A conformal image of the disc, of degree 6

The region is the image of |z| < 1 under f = z + z²/3 + 2z³/9 + z⁴/12 + z⁵/15 + z⁶/18. Bound the lowest eigenvalue λ of the continuum −∇² with a hard wall.

Bounds are rounded outwards (lower ones down, upper ones up). Gaps and percentages come from the printed bounds.

Here f′ = 1 + 2z/3 + 2z²/3 + z³/3 + z⁴/3 + z⁵/3. As (1 − z)f′ = 1 − z/3 − z³/3 − z⁶/3 has a positive real part, f is close-to-convex and so one-to-one (Kaplan). Pulled back to the disc, with z = r exp(iθ), the problem is −∇²ψ = λ|f′|²ψ. The area is π(1 + 2/9 + 4/27 + 1/36 + 1/45 + 1/54) ≤ 1.43889π, so with j = 2.4048255…, Faber–Krahn gives λ ≥ j²/1.43889 ≥ 4.019. The trial state 1 − r² gives λ ≤ 1/(1/6 + 1/54 + 1/135 + 1/1080 + 1/1890 + 1/3024) ≤ 5.145. The torsion function solves −∇²w₁ = |f′|² term by term:

source | term of w₁ | ∫source×w₁/π
1 | (1 − r²)/4 | 157/1008
4r²/9 | (1 − r⁴)/36 | 0.02381
4r⁴/9 | (1 − r⁶)/81 | 0.01215
r⁶/9 | (1 − r⁸)/576 | 0.00185
r⁸/9 | (1 − r¹⁰)/900 | 0.00124
r¹⁰/9 | (1 − r¹²)/1296 | 0.00090
4r/3 × cos θ | (r − r³)/6 × cos θ | 0.02760
8r³/9 × cos θ | (r − r⁵)/27 × cos θ | 0.00946
4r⁵/9 × cos θ | (r − r⁷)/108 × cos θ | 0.00289
2r⁷/9 × cos θ | (r − r⁹)/360 × cos θ | 0.00098
2r⁹/9 × cos θ | (r − r¹¹)/540 × cos θ | 0.00071
4r²/3 × cos 2θ | (r² − r⁴)/9 × cos 2θ | 29/3402
4r⁴/9 × cos 2θ | (r² − r⁶)/72 × cos 2θ | 0.00173
4r⁶/9 × cos 2θ | (r² − r⁸)/135 × cos 2θ | 0.00117
2r⁸/9 × cos 2θ | (r² − r¹⁰)/432 × cos 2θ | 0.00042
2r³/3 × cos 3θ | (r³ − r⁵)/24 × cos 3θ | 0.00122
4r⁵/9 × cos 3θ | (r³ − r⁷)/90 × cos 3θ | 0.00055
4r⁷/9 × cos 3θ | (r³ − r⁹)/162 × cos 3θ | 0.00040
2r⁴/3 × cos 4θ | (r⁴ − r⁶)/30 × cos 4θ | 0.00055
4r⁶/9 × cos 4θ | (r⁴ − r⁸)/108 × cos 4θ | 0.00026
2r⁵/3 × cos 5θ | (r⁵ − r⁷)/36 × cos 5θ | 1/4536

The last column adds up to m₁ ≤ 0.25239. The disc with the same torsional rigidity πm₁ has a lower level (Kohler-Jobin), so λ ≥ j²/√(8m₁) ≥ 4.0699. Iterate −∇²wₙ₊₁ = |f′|²wₙ exactly, with mₙ = ∫|f′|²wₙ/π and m₀ = area/π. Then wₙ has the energy m₂ₙ₋₁/m₂ₙ, an upper bound, and the variance m₂ₙ₋₂/m₂ₙ − (m₂ₙ₋₁/m₂ₙ)². From below, Payne–Rayner's (∫ψ)² ≥ (4π/λ)∫ψ² gives λ²ⁿ⁺¹ ≥ 4/m₂ₙ, and Temple can use λ₂ ≥ 8.03, twice Faber–Krahn's bound (Krahn–Szegő).

n | m₂ₙ₋₁ | m₂ₙ | variance | Payne–Rayner | Temple | upper | Temple's gap/upper | time so far
1 | 0.2523887 | 0.05927537 | 6.145 | 4.0712 | 2.628 | 4.258 | 38% | 3 ms
2 | 0.01437086 | 0.003502463 | 0.089 | 4.0882 | 4.080 | 4.1031 | 0.56% | 30 ms
3 | 0.0008544562 | 0.0002084921 | 0.00323 | 4.0912 | 4.09744 | 4.09827 | 0.020% | 80 ms

The best mixtures of the first two, three and four iterates put λ in [4.088, 4.099], [4.098029, 4.098071] and [4.098065, 4.098066]. Against the last upper bound, Faber–Krahn is 1.9% too low, and Kohler-Jobin 0.69%.